Order of two Bloch levels at k = (0, 0, 1) in a body-centred orthorhombic lattice with space group Ima2

A particle in the infinite continuum has H = −∇² + V, with

V = −0.5 C₁ + 0.5 C₂ + 0.5 C₃
C₁ = cos y sin z
C₂ = sin 2z
C₃ = sin x sin y

The coordinates are the phases bᵢ·r of the conventional cell's reciprocal basis, so ∇² = ∂x² + 1.5∂y² + 0.5∂z², with energies in units of ħ²b₁²/2m. Reciprocal vectors G = (h, j, l) have integer entries with h + j + l even, and |G|² = h² + 1.5j² + 0.5l².

At Bloch vector k = (0, 0, 1), sector A is odd under (x, y, z) → (−x + π, y, z) and (x + π, −y, z). Sector B is even under (−x + π, y, z), and odd under (x + π, −y, z). Bound their lowest levels, E_A and E_B, and Δ = E_B − E_A.

Bounds are rounded outwards (lower ones down, upper ones up). Percentages and bounds on Δ come from the printed numbers.

Term by term V ≥ −(0.5×1 + 0.5×1 + 0.5×1) = −1.5, and subdividing the cell proves V ≥ v = −1.13.

Sector A has symmetrized waves of kinetic energy 1, 3, 3, …, of which eight are needed.

function | kinetic energy t | mean square
f₁ = cos x | 1 | 1/2
f₂ = cos x cos y cos z | 3 | 1/8
f₃ = cos x cos y sin z | 3 | 1/8
f₄ = cos x sin 2z | 3 | 1/4
f₅ = sin 2x sin y | 5.5 | 1/4
f₆ = cos x cos y cos 3z | 7 | 1/8
f₇ = sin 2x sin y sin 2z | 7.5 | 1/8
f₈ = cos x cos 4z | 9 | 1/4

C₁f₁ = f₃
C₂f₁ = f₄
C₃f₁ = (1/2) f₅
Vf₁ = −0.5 f₃ + 0.5 f₄ + 0.25 f₅
C₁f₄ = (1/2) f₂ − (1/2) f₆
C₂f₄ = (1/2) f₁ − (1/2) f₈
C₃f₄ = (1/2) f₇
Vf₄ = 0.25 f₁ − 0.25 f₂ + 0.25 f₆ + 0.25 f₇ − 0.25 f₈

So f₁ has energy θ = 1, and squared couplings (after normalization) w₃ = 0.5²/4 = 0.0625, w₄ = 0.5²/2 = 0.125 and w₅ = 0.25²/2 = 0.03125. Orthogonal to f₁ and f₄, H ≥ t + v ≥ 3 − 1.13 = 1.87. So E = 0.868 is a lower bound if the Schur complement of H − E on f₁ and f₄ is nonnegative. Each other function lowers that by at most the product of its couplings over t + v − E, which leaves 1/2 × [[a, b], [b, c]], with
a = 0.132 − 0.0625/1.002 − 0.03125/3.502 ≥ 0.0607
c = 1.066 − 0.015625/1.002 − 0.015625/5.002 − 0.015625/5.502 − 0.03125/7.002 ≥ 1.0399
b = 0.25
As a > 0 and ac ≥ b², E_A ≥ 0.868. From above, f₁ + u f₄ has energy (1 + 0.5 u + 1.5 u²)/(1 + 0.5 u²), and u = −0.24 gives E_A ≤ 0.940.

Sector B starts at t = 1, 1.5, 3, …, of which eight are needed.

function | t | mean square
g₁ = sin x | 1 | 1/2
g₂ = sin y | 1.5 | 1/2
g₃ = sin x cos y sin z | 3 | 1/8
g₄ = sin x sin 2z | 3 | 1/4
g₅ = sin y sin 2z | 3.5 | 1/4
g₆ = cos 2x sin y | 5.5 | 1/4
g₇ = sin 2y sin z | 6.5 | 1/4
g₈ = sin x cos 2y | 7 | 1/4

C₁g₁ = g₃
C₂g₁ = g₄
C₃g₁ = (1/2) g₂ − (1/2) g₆
Vg₁ = 0.25 g₂ − 0.5 g₃ + 0.5 g₄ − 0.25 g₆
C₁g₂ = (1/2) g₇
C₂g₂ = g₅
C₃g₂ = (1/2) g₁ − (1/2) g₈
Vg₂ = 0.25 g₁ + 0.5 g₅ − 0.25 g₇ − 0.25 g₈

Here θ = 1, and w₂ = 0.25² = 0.0625, w₃ = 0.5²/4 = 0.0625, w₄ = 0.5²/2 = 0.125 and w₆ = 0.25²/2 = 0.03125. Keeping g₁ and g₂, with E = 0.733 below 3 − 1.13:
a = 0.267 − 0.1875/1.137 − 0.03125/3.637 ≥ 0.0935
c = 0.767 − 0.125/1.637 − 0.03125/4.637 − 0.03125/5.137 ≥ 0.6778
b = 0.25
As a > 0 and ac ≥ b², E_B ≥ 0.733. From above, g₁ + u g₂ has energy (1 + 0.5 u + 1.5 u²)/(1 + u²), and u = −0.41 gives E_B ≤ 0.897.

So far −0.207 ≤ Δ ≤ 0.029, which leaves the order open. Now let P project on a sector's n functions of least kinetic energy, listed above or not. Ritz's upper bound ignores the rest. Schur's lower bound keeps the couplings to them, but lowers V to −1.13 among them. Aronszajn's lowers W = V + 1.13 ≥ 0 to WP(PWP)⁻¹PW, and also bounds the second level, which Temple's inequality needs.

sector | n | Ritz (upper) | Schur | Aronszajn | Temple | (upper − best lower)/splitting | time
A | 1 | 1.00 | 0.81 | 0.83 | 0.74 | 173% | 3 ms
A | 5 | 0.9084 | 0.8984 | 0.8986 | 0.8873 | 10% | 2 ms
A | 11 | 0.90097 | 0.90059 | 0.90060 | 0.89947 | 0.38% | 2 ms
A | 26 | 0.9006474 | 0.9006442 | 0.9006443 | 0.9006243 | 0.0032% | 4 ms
A | 59 | 0.90064453 | 0.90064452 | 0.90064452 | 0.90064451 | 1.0×10⁻⁵% | 7 ms
B | 1 | 1.00 | 0.26 | 0.32 | no bound | 691% | 4 ms
B | 6 | 0.821 | 0.792 | 0.795 | 0.722 | 26% | 5 ms
B | 14 | 0.80283 | 0.80217 | 0.80219 | 0.79688 | 0.65% | 7 ms
B | 31 | 0.8022652 | 0.8022597 | 0.8022598 | 0.8021690 | 0.0055% | 7 ms
B | 71 | 0.80226017 | 0.80226015 | 0.80226015 | 0.80225998 | 2.0×10⁻⁵% | 13 ms

Hence −0.09838438 ≤ Δ ≤ −0.09838435, and B is lower. Among all the levels at this k (uncertified), E_A is band 4 and E_B is band 3.

First-order perturbation theory gives Δ = 0, missing the splitting. Second order gives 1 − 0.1875/2 − 0.03125/4.5 ≈ 0.8993 for A, which is provably too low, by about 1.4% of |Δ|. For B it gives 1 − 0.0625/0.5 − 0.1875/2 − 0.03125/4.5 ≈ 0.7743, which is provably too low, by about 28% of |Δ|.

Against E_A ≈ 0.9006445, at n = 11 the Ritz value, 0.9009623, is 0.0003178 too high and the Schur bound, 0.9005966, is 0.0000479 too low. The omitted part of the state has mean kinetic energy 9.3 and mean potential −0.1 (uncertified), where the bound assumes −1.13. Giving every omitted function the least of their kinetic energies, 9, makes the Schur bound 0.9005811, which multiplies its error by 1.3. Using the floor −1.5 instead makes the Schur bound 0.9005767, which multiplies its error by 1.4.